Ising model on the simple cubic lattice: how to share the energy among clusters

The infinite simple cubic lattice consists of the integer points (x, y, z), with metric R² = x² + y² + z². Each site has a spin σ = ±1, and H = Σ J σᵢσⱼ, counting each pair once, with couplings labelled by symmetry class.

class | R² | example | pairs per site
1 | 1 | (0,0,0) to (1,0,0) | 3
2 | 2 | (0,0,0) to (1,1,0) | 6
3 | 3 | (0,0,0) to (1,1,1) | 4
4 | 4 | (0,0,0) to (2,0,0) | 3

Bound the ground-state energy per site, E₀, for (J₁, J₂, J₃, J₄) = (12, 2, 1, 3), (20, 8, −3, 11) and (6, 1, −2, 2).

With spatial averages C = ⟨σᵢσⱼ⟩, the energy per site is E = 3J₁C₁ + 6J₂C₂ + 4J₃C₃ + 3J₄C₄. If a cluster's energy ε averages to E over its symmetry images, then E₀ ≥ min ε. Equal shares divide each coefficient by the number of such terms in the cluster. Optimized shares, from a linear program, move weight between terms that are congruent under the lattice's symmetries. Consistent marginals also allow differences of congruent products that are not in H, which average to zero too. Every bound is checked exactly on all states. The clusters need not be nested, and a site's letter also stands for its value.

sites | cluster | terms in C₁, C₂, C₃, C₄ | states up to symmetry
7 | a (1,1,−1), b (0,0,0), c (2,0,0), d (1,1,0), e (0,2,0), f (2,2,0), g (1,1,1) | 2, 4, 8, 5 | 36
8 | a (0,−1,0), b (−1,0,0), c (1,0,0), d (0,1,0), e (0,−1,1), f (−1,0,1), g (1,0,1), k (0,1,1) | 4, 8, 8, 4 | 34
10 | a (0,0,−1), b (1,0,−1), c (0,−1,0), d (1,−1,0), e (0,0,0), f (1,0,0), g (0,1,0), k (1,1,0), l (0,0,1), m (1,0,1) | 13, 16, 8, 4 | 123
12 | a (0,0,0), b (1,0,0), c (2,0,0), d (0,1,0), e (1,1,0), f (2,1,0), g (0,0,1), k (1,0,1), l (2,0,1), m (0,1,1), o (1,1,1), p (2,1,1) | 20, 22, 8, 4 | 378
13 | a (−1,0,−1), b (0,0,−1), c (0,1,−1), d (−1,−1,0), e (0,−1,0), f (−1,0,0), g (0,0,0), k (1,0,0), l (0,1,0), m (1,1,0), o (0,−1,1), p (0,0,1), r (1,0,1) | 18, 24, 12, 3 | 828

The 7-site cluster can be checked by hand. The table below lists its states up to symmetry and a flip of all spins, with their sums of the terms in C₁, C₂, C₃, C₄, and their energies.
For (12, 2, 1, 3), equal shares for (C₁, C₂, C₃, C₄) are (18, 3, 1/2, 9/5), which gives ε₁ ≥ −207/5. Adding −(4/5)(bc + be + cf + ef) + (16/5)ag, which averages to 0, gives ε₁′ ≥ −35.
For (20, 8, −3, 11), equal shares are (30, 12, −3/2, 33/5), which gives ε₂ ≥ −87.
For (6, 1, −2, 2), equal shares are (9, 3/2, −1, 6/5), which gives ε₃ ≥ −26.

abcdefg | sums of its terms | 10ε₁ | ε₁′ | 10ε₂ | 10ε₃
+++++++ | 2, 4, 8, 5 | 610 | 61 | 1290 | 220
++++++− | 0, 4, 0, 3 | 174 | 11 | 678 | 96
+++++−+ | 2, 2, 4, 1 | 458 | 49 | 846 | 182
+++++−− | 0, 2, 0, −1 | 42 | 1 | 174 | 18
++++−−+ | 2, 0, 0, 1 | 378 | 41 | 666 | 192
++++−−− | 0, 0, 0, −1 | −18 | −5 | −66 | −12
+++−+++ | −2, −4, 8, 5 | −350 | −35 | −870 | −260
+++−++− | 0, −4, 0, 3 | −66 | −13 | −282 | −24
+++−+−+ | −2, −2, 4, 1 | −382 | −35 | −834 | −238
+++−+−− | 0, −2, 0, −1 | −78 | −11 | −306 | −42
+++−−−+ | −2, 0, 0, 1 | −342 | −31 | −534 | −168
++−+−++ | 2, 0, 0, −3 | 306 | 37 | 402 | 144
++−+−+− | 0, 0, 0, −5 | −90 | −9 | −330 | −60
++−+−−+ | 2, −2, −4, 1 | 298 | 33 | 486 | 202
++−−−++ | −2, 0, 0, −3 | −414 | −35 | −798 | −216
++−−−−+ | −2, 2, −4, 1 | −302 | −27 | −234 | −98
+−−+−−+ | 2, −4, −8, 5 | 290 | 29 | 570 | 260
+−−−−−+ | −2, 4, −8, 5 | −190 | −19 | 330 | 20

For (12, 2, 1, 3), take σ = −1 only where x + y + z ≡ 0 mod 2 (2-site cell, rock-salt order). Its moments (C₁, C₂, C₃, C₄) are (−1, 1, −1, 1), so E₀ ≤ −19. The table gives a lowest state of each cluster under equal shares, and its lower bounds. Gaps, in brackets, are relative to the ordering energy (a uniformly random configuration’s energy minus this one’s), 19. Consistent marginals gain nothing over optimized shares on these clusters. An entry “same” repeats the bound to its left.

sites | lowest state | equal | optimized
7 | ++−−−++ | −207/5 (118%) | −35 (84%)
8 | ++−−−−++ | −45 (137%) | same
10 | +−+−+−−+−+ | −297/13 (20%) | −19
12 | ++−−−+−−+++− | −1503/55 (44%) | −19
13 | ++−+−−−++−+−+ | −25 (32%) | −19

So E₀ = −19. On 7 sites equal shares pick ++−−−++, which, averaged over the cluster's symmetries, gives ⟨ag⟩ = 1 but ⟨bc⟩ = −1, although these are congruent.

For (20, 8, −3, 11), take σ = −1 only where x + y − z ≡ 0, 1 mod 4 (4-site cell). Its moments are (0, 0, 0, −1), so E₀ ≤ −33. Gaps, in brackets, are relative to the ordering energy, 33.

sites | lowest state | equal | optimized | marginals
7 | +++−+++ | −87 (164%) | same | same
8 | ++−−−−++ | −93 (182%) | same | same
10 | +−+−+−−+−+ | −729/13 (70%) | −33 | same
12 | ++−−−+−−+++− | −615/11 (69%) | −285/7 (23%) | −423/11 (17%)
13 | ++−+−−−++−+−+ | −179/3 (81%) | −35 (6.1%) | −171/5 (3.6%)

So E₀ = −33. On 10 sites equal shares pick +−+−+−−+−+, which gives ⟨ae⟩ = 0 but ⟨ab⟩ = −1. On 12 sites optimized shares still allow ++−++−−−+−−+ (3/28), ++−+−−+−−+−+ (1/14), ++−+−−+−−−++ (1/7), ++−+−−−+−−++ (1/2) and ++−−++−−++−− (5/28), which give ⟨abek⟩ = −1/7 but ⟨abdg⟩ = 1/14.

For (6, 1, −2, 2), take σ = −1 only where y + z ≡ 0 mod 2 (2-site cell). Its moments are (−1/3, −1/3, 1, 1), so E₀ ≤ −10. Gaps, in brackets, are relative to the ordering energy, 10.

sites | lowest state | equal | optimized | marginals
7 | +++−+++ | −26 (160%) | same | same
8 | +−−+−++− | −26 (160%) | same | same
10 | +−+−+−−+−+ | −168/13 (29%) | −10 | same
12 | ++−−−+−−+++− | −834/55 (52%) | −13 (30%) | same
13 | ++−+−−−++−+−+ | −14 (40%) | −32/3 (6.7%) | −254/25 (1.6%)

So E₀ = −10. On 13 sites optimized shares still allow +++++−−+−+−+− (1/2) and ++−+−−+−++−−+ (1/2), which give ⟨aceg⟩ = 1/3 but ⟨abkl⟩ = −1/3.

The linear programs for the two largest clusters took 0.2 s on 12 sites and 0.3 s on 13 sites.